A one-dimensional cluster A₃B₂ with contact forces

The real line holds three bosons A of mass 1 and two bosons B of mass 1. H = Σpᵢ²/2mᵢ + Σgᵢⱼδ(xᵢ − xⱼ) over ten pairs (ħ = 1), where g(AA) = −3, g(AB) = −1 and g(BB) = −4. Is A₃B₂ stable, and where is the bottom E of its spectrum?

Decimal bounds, including those on the margin of stability, are rounded outwards (lower ones down, upper ones up). Percentages come from the printed bounds.

A pair of reduced mass μ has the cusp exp(−κ|x|), with κ = −μg: κ(AA) = 3 × 1/2 = 3/2, κ(AB) = 1 × 1/2 = 1/2 and κ(BB) = 4 × 1/2 = 2. So A₂ is bound at −½ × 3/2 × 3 = −9/4, AB is bound at −½ × 1/2 × 1 = −1/4 and B₂ is bound at −½ × 2 × 4 = −4.

Hall–Post: the internal kinetic energy is the sum of the pairs' relative ones with weights (mᵢ + mⱼ)/5, and each weight divides that pair's energy. That gives E ≥ −3 × (9/4)/(2/5) − 6 × (1/4)/(2/5) − 4/(2/5) = −245/8 = −30.6250.

Barta: E is at least the least Hψ/ψ of any positive ψ. The product ψ of the ten cusps cancels every δ, and decays in each gap at the rate a = Σκ of the pairs spanning it. With vᵢ = −∂ᵢ ln ψ/mᵢ, the six orderings up to reflection have
ordering | a | v | Hψ/ψ = −Σ½mv² | probability
AAABB | 4, 5, 3, 7/2 | −4, −1, 2, −1/2, 7/2 | −8 − 1/2 − 2 − 1/8 − 49/8 = −67/4 | 0.3878
AABAB | 4, 5, 13/2, 7/2 | −4, −1, −3/2, 3, 7/2 | −8 − 1/2 − 9/8 − 9/2 − 49/8 = −81/4 | 0.1790
AABBA | 4, 5, 13/2, 4 | −4, −1, −3/2, 5/2, 4 | −8 − 1/2 − 9/8 − 25/8 − 8 = −83/4 | 0.1566
ABAAB | 4, 13/2, 13/2, 7/2 | −4, −5/2, 0, 3, 7/2 | −8 − 25/8 − 9/2 − 49/8 = −87/4 | 0.1377
ABABA | 4, 13/2, 13/2, 4 | −4, −5/2, 0, 5/2, 4 | −8 − 25/8 − 25/8 − 8 = −89/4 | 0.0602
BAAAB | 7/2, 13/2, 13/2, 7/2 | −7/2, −3, 0, 3, 7/2 | −49/8 − 9/2 − 9/2 − 49/8 = −85/4 | 0.0787
The least value, in ABABA, proves E ≥ −89/4 = −22.2500. The probabilities go as 1/Πa, halved for ABABA and BAAAB with no separate mirror image, and averaging with their unrounded values gives E ≤ −118217/6101 ≤ −19.3766.

The v need not be a gradient. Squaring ∂ᵢ + mᵢvᵢ proves E ≥ −max Σ½mv² whenever the separation speeds of two neighbours, before and after their exchange, add up to at least −2g: 6 for AA, 2 for AB and 8 for BB. The optimum rounds to this, with v reversed and negated in mirror images.
ordering | v | Σ½mv²
AAABB | −4.33, −1.33, 1.67, −0.01, 3.99 | 19.61345
AABAB | −4.11, −1.11, −1.04, 2.64, 3.6 | 19.5677
AABBA | −3.99, −0.99, −1.36, 2.64, 3.68 | 19.6309
ABAAB | −3.88, −2.14, −0.21, 2.79, 3.43 | 19.61355
ABABA | −3.73, −2.37, 0, 2.37, 3.73 | 19.5298
BAAAB | −3.26, −3, 0, 3, 3.26 | 19.6276
In AAABB, for instance, AA has 2 × 3 = 6, AB has −1.68 + 3.68 = 2 with AABAB and BB has 2 × 4 = 8. Hence E ≥ −19.6309.

For an upper bound, let the rate in a gap depend freely on the two groups that it separates: a = 4 for A–A₂B₂, 3.6 for B–A₃B, 5.2 for A₂–AB₂, 6.4 for AB–A₂B and 3.6 for B₂–A₃.
ordering | probability, rounded to sum to 1 | v | Σ½mv² | contacts Σga
AAABB | 0.3350 | −4, −1.2, 1.6, 0, 3.6 | 16.48 | −12 − 15.6 − 3.6 − 14.4 = −45.6
AABAB | 0.1884 | −4, −1.2, −1.2, 2.8, 3.6 | 19.84 | −12 − 5.2 − 6.4 − 3.6 = −27.2
AABBA | 0.1696 | −4, −1.2, −1.2, 2.4, 4 | 20.32 | −12 − 5.2 − 25.6 − 4 = −46.8
ABAAB | 0.1531 | −4, −2.4, 0, 2.8, 3.6 | 21.28 | −4 − 6.4 − 19.2 − 3.6 = −33.2
ABABA | 0.0689 | −4, −2.4, 0, 2.4, 4 | 21.76 | −4 − 6.4 − 6.4 − 4 = −20.8
BAAAB | 0.0850 | −3.6, −2.8, 0, 2.8, 3.6 | 20.80 | −3.6 − 19.2 − 19.2 − 3.6 = −45.6
The unrounded entries give E ≤ −19.4994, and sums of 3, 8 and 24 such functions, with identical particles told apart and then symmetrized, give −19.5220, −19.5507 and −19.5567 (3.3 s).

Against E ≤ −19.5567, relative gaps are 57% for Hall–Post, 14% for Barta and 0.24% for the unrounded v, whose bound is −19.6032 (10 ms). Uncertified, the optimum's multipliers (and the trial state) give probability 0.295 (0.314) to AAABB, 0.187 (0.185) to AABAB and 0.184 (0.179) to AABBA, the trial state's three likeliest orderings, while ⟨δ⟩ is 2.22 (2.22) for AA, 1.64 (1.64) for AB and 2.34 (2.33) for BB.

The same bound on the fragments gives thresholds of −13 for B₂ + A₃, at least −11.1600 for B + A₃B, at least −9.5244 for A + A₂B₂, at least −7.2795 for A₂ + AB₂ and at least −3.4698 for AB + A₂B. So A₃B₂ is stable, by at least 6.5567 and at most 6.6032, against B₂ + A₃.